Two-mode Rabi model: can a converged truncation be trusted?

A doublet (σz = ±1, σ₊ = σ₋† = |↑⟩⟨↓|) couples to untruncated oscillators a and b. In units of a's quantum,
H = a†a + b†b + 6σz + 1.1(ab + a†b†)(σ₊ + σ₋).
Among the states that H connects to |0,1,↓⟩ (no quanta in a, one in b), the lowest level seems to settle when a few are kept. Is that plateau the sector's ground energy?

Bounds are rounded outwards (lower ones down, upper ones up).

abσ₊ annihilates |0,1,↓⟩, and a†b†σ₊ and a†b†σ₋ alternately generate |0,1,↓⟩, |1,2,↑⟩, |2,3,↓⟩, |3,4,↑⟩, |4,5,↓⟩, …. In this chain d(n) = ⟨n|H|n⟩ and β(n) = ⟨n−1|H|n⟩², counting sites from 0.
|2j,2j+1,↓⟩: d(2j) = 2j + (2j+1) − 6 = 4j − 5, β(2j) = 1.21(2j+1)(2j).
|2j+1,2j+2,↑⟩: d(2j+1) = (2j+1) + (2j+2) + 6 = 4j + 9, β(2j+1) = 1.21(2j+2)(2j+1).
Thus d = −5, 9, −1, 13, 3, 17, 7, 21, … and β = 0, 2.42, 7.26, 14.52, 24.2, 36.3, 50.82, 67.76, ….

Cut after sites 1, 2, 3, 4, 6 and 8, the chain gives the upper bounds −5.17077, −5.19417, −5.20054, −5.20219, −5.20293 and −5.20303.

Further along, a flat wave of alternating sign has about this energy:
n | (d(n) + d(n+1))/2 | β(n+1) | β(n+2) | mean d minus both √β
2 | 6 | 14.52 | 24.2 | −2.73
4 | 10 | 36.3 | 50.82 | −3.15
10 | 22 | 159.72 | 188.76 | −4.38
20 | 42 | 559.02 | 612.26 | −6.39
40 | 82 | 2083.62 | 2185.26 | −10.4
100 | 202 | 12465.42 | 12712.26 | −22.4
200 | 402 | 49128.42 | 49617.26 | −42.4

Far out, d grows as 4j and √β as 2.2j. Put the amplitudes 1, −1, … on the 20 sites from n = 2j, which have 19 links between them. The energy is (Σd − 2Σ√β)/20:
j | Σd | Σ√β ≥ | energy ≤
5 | 800 | 428.31 | −2.8
25 | 2400 | 1264.4 | −6.4
50 | 4400 | 2309.42 | −10.9
100 | 8400 | 4399.43 | −19.9
500 | 40400 | 21119.44 | −91.9
Its leading term is (4 − 38·2.2/20)j ≈ −0.180j, which tends to −∞. So H has no lower bound in this sector, and −5.20303 is not a ground-state energy.

Longer cuts give −5.28779 after site 30, −8.64 after site 50 and −17 after site 100.